Order of two Bloch levels at k = (1/2, 0, −1/2) in a monoclinic lattice with space group P2

A particle in the infinite continuum has H = −∇² + V, with

V = 0.1 C₁ + 0.1 C₂ − 0.2 C₃ + 0.2 C₄
C₁ = cos x
C₂ = cos y
C₃ = sin y
C₄ = cos(x − z) sin y

The coordinates are the phases bᵢ·r of the cell's reciprocal basis, so ∇² = ∂x² + 0.5∂x∂z + 1.25∂y² + 1.5∂z², with energies in units of ħ²b₁²/2m. Reciprocal vectors G = (h, j, l) have integer entries, and |G|² = h² + 0.5hl + 1.25j² + 1.5l².

At Bloch vector k = (1/2, 0, −1/2), sector A is even under (x, y, z) → (−x, y, −z). Sector B is odd under (−x, y, −z). Bound their lowest levels, E_A and E_B, and Δ = E_B − E_A.

Bounds are rounded outwards (lower ones down, upper ones up). Percentages, and bounds on Δ for this V, come from the printed numbers.

Term by term V ≥ −(0.1×1 + 0.1×1 + 0.2×1 + 0.2×1) = −0.6, and subdividing the cell proves V ≥ v = −0.513.

Sector A has symmetrized waves of kinetic energy 0.5, 0.75, 1.75, …, of which eleven are needed.

function | kinetic energy t | mean square
f₁ = cos(x/2 − z/2) | 0.5 | 1/2
f₂ = cos(x/2 + z/2) | 0.75 | 1/2
f₃ = cos(x/2 − z/2) cos y | 1.75 | 1/4
f₄ = cos(x/2 − z/2) sin y | 1.75 | 1/4
f₅ = cos(x/2 + z/2) cos y | 2 | 1/4
f₆ = cos(x/2 + z/2) sin y | 2 | 1/4
f₇ = cos(3x/2 − z/2) | 2.25 | 1/2
f₈ = cos(3x/2 + z/2) | 3 | 1/2
f₉ = cos(3x/2 − z/2) sin y | 3.5 | 1/4
f₁₀ = cos(x/2 − 3z/2) sin y | 4.5 | 1/4
f₁₁ = cos(3x/2 − 3z/2) sin y | 5.75 | 1/4

C₁f₁ = (1/2) f₂ + (1/2) f₇
C₂f₁ = f₃
C₃f₁ = f₄
C₄f₁ = (1/2) f₄ + (1/2) f₁₁
Vf₁ = 0.05 f₂ + 0.1 f₃ − 0.1 f₄ + 0.05 f₇ + 0.1 f₁₁
C₁f₂ = (1/2) f₁ + (1/2) f₈
C₂f₂ = f₅
C₃f₂ = f₆
C₄f₂ = (1/2) f₉ + (1/2) f₁₀
Vf₂ = 0.05 f₁ + 0.1 f₅ − 0.2 f₆ + 0.05 f₈ + 0.1 f₉ + 0.1 f₁₀

So f₁ has energy θ = 0.5, and squared couplings (after normalization) w₂ = 0.05² = 0.0025, w₃ = 0.1²/2 = 0.005, w₄ = 0.1²/2 = 0.005, w₇ = 0.05² = 0.0025 and w₁₁ = 0.1²/2 = 0.005. Orthogonal to f₁ and f₂, H ≥ t + v ≥ 1.75 − 0.513 = 1.237. So E = 0.473 is a lower bound if the Schur complement of H − E on f₁ and f₂ is nonnegative. Each other function lowers that by at most the product of its couplings over t + v − E, which leaves 1/2 × [[a, b], [b, c]], with
a = 0.027 − 0.01/0.764 − 0.0025/1.264 − 0.005/4.764 ≥ 0.0108
c = 0.277 − 0.025/1.014 − 0.0025/2.014 − 0.005/2.514 − 0.005/3.514 ≥ 0.2476
b = 0.05
As a > 0 and ac ≥ b², E_A ≥ 0.473. From above, f₁ + u f₂ has energy (0.5 + 0.1 u + 0.75 u²)/(1 + u²), and u = −0.19 gives E_A ≤ 0.491.

Sector B starts at t = 0.5, 0.75, 1.75, …, of which twelve are needed.

function | t | mean square
g₁ = sin(x/2 − z/2) | 0.5 | 1/2
g₂ = sin(x/2 + z/2) | 0.75 | 1/2
g₃ = sin(x/2 − z/2) sin y | 1.75 | 1/4
g₄ = sin(x/2 − z/2) cos y | 1.75 | 1/4
g₅ = sin(x/2 + z/2) sin y | 2 | 1/4
g₆ = sin(3x/2 − z/2) | 2.25 | 1/2
g₇ = sin(3x/2 − z/2) sin y | 3.5 | 1/4
g₈ = sin(3x/2 − 3z/2) | 4.5 | 1/2
g₉ = sin(x/2 − z/2) sin 2y | 5.5 | 1/4
g₁₀ = sin(x/2 − z/2) cos 2y | 5.5 | 1/4
g₁₁ = sin(3x/2 − 3z/2) sin y | 5.75 | 1/4
g₁₂ = sin(3x/2 − 3z/2) cos 2y | 9.5 | 1/4

C₁g₁ = −(1/2) g₂ + (1/2) g₆
C₂g₁ = g₄
C₃g₁ = g₃
C₄g₁ = −(1/2) g₃ + (1/2) g₁₁
Vg₁ = −0.05 g₂ − 0.3 g₃ + 0.1 g₄ + 0.05 g₆ + 0.1 g₁₁
C₁g₃ = −(1/2) g₅ + (1/2) g₇
C₂g₃ = (1/2) g₉
C₃g₃ = (1/2) g₁ − (1/2) g₁₀
C₄g₃ = −(1/4) g₁ + (1/4) g₈ + (1/4) g₁₀ − (1/4) g₁₂
Vg₃ = −0.15 g₁ − 0.05 g₅ + 0.05 g₇ + 0.05 g₈ + 0.05 g₉ + 0.15 g₁₀ − 0.05 g₁₂

Here θ = 0.5, and w₂ = 0.05² = 0.0025, w₃ = 0.3²/2 = 0.045, w₄ = 0.1²/2 = 0.005, w₆ = 0.05² = 0.0025 and w₁₁ = 0.1²/2 = 0.005. Keeping g₁ and g₃, with E = 0.226 below 0.75 − 0.513:
a = 0.274 − 0.0025/0.011 − 0.005/1.011 − 0.0025/1.511 − 0.005/5.011 ≥ 0.0391
c = 0.762 − 0.00125/1.261 − 0.00125/2.761 − 0.0025/3.761 − 0.0125/4.761 − 0.00125/8.761 ≥ 0.7571
b = −0.15
As a > 0 and ac ≥ b², E_B ≥ 0.226. From above, g₁ + u g₃ has energy (0.5 − 0.3 u + 0.875 u²)/(1 + 0.5 u²), and u = 0.23 gives E_B ≤ 0.465.

So far −0.265 ≤ Δ ≤ −0.008, which already puts B lower. Now let P project on a sector's n functions of least kinetic energy, listed above or not. Ritz's upper bound ignores the rest. Schur's lower bound keeps the couplings to them, but lowers V to −0.513 among them. Aronszajn's lowers W = V + 0.513 ≥ 0 to WP(PWP)⁻¹PW, and also bounds the second level, which Temple's inequality needs.

sector | n | Ritz (upper) | Schur | Aronszajn | Temple | (upper − best lower)/splitting | time
A | 1 | 0.50 | 0.22 | 0.23 | no bound | 894% | 4 ms
A | 4 | 0.4828 | 0.4785 | 0.4786 | 0.4469 | 14% | 4 ms
A | 9 | 0.4807 | 0.4795 | 0.4795 | 0.4605 | 4.0% | 4 ms
A | 21 | 0.4807 | 0.4795 | 0.4796 | 0.4616 | 3.6% | 5 ms
A | 48 | 0.47968941 | 0.47968928 | 0.47968928 | 0.47968363 | 0.00043% | 8 ms
B | 1 | 0.50 | 0.22 | 0.23 | no bound | 894% | 4 ms
B | 4 | 0.4531 | 0.4485 | 0.4487 | 0.4171 | 15% | 4 ms
B | 9 | 0.4509 | 0.4493 | 0.4493 | 0.4283 | 5.3% | 4 ms
B | 21 | 0.4504 | 0.4493 | 0.4493 | 0.4331 | 3.6% | 5 ms
B | 48 | 0.44947457 | 0.44947434 | 0.44947434 | 0.44946514 | 0.00076% | 8 ms

Hence −0.03021507 ≤ Δ ≤ −0.03021471, and B is lower. Among all the levels at this k (uncertified), E_A is band 2 and E_B is band 1.

First-order perturbation theory gives Δ = 0, missing the splitting. Second order gives 0.5 − 0.0025/0.25 − 0.01/1.25 − 0.0025/1.75 − 0.005/5.25 ≈ 0.479619 for A, which is provably too low, by about 0.23% of |Δ|. For B it gives 0.5 − 0.0025/0.25 − 0.05/1.25 − 0.0025/1.75 − 0.005/5.25 ≈ 0.447619, which is provably too low, by about 6.1% of |Δ|.

With λV in place of V, the two unrounded second-order sums predict Δ ≈ −0.032 λ².

λ | predicted | certified Δ
−1 | −0.0320 | [−0.0303, −0.0302]
0.25 | −0.00200 | [−0.00200, −0.00199]
0.5 | −0.00800 | [−0.00788, −0.00787]
1 | −0.0320 | [−0.0303, −0.0302]
2 | −0.128 | [−0.106, −0.105]
4 | −0.512 | [−0.304, −0.303]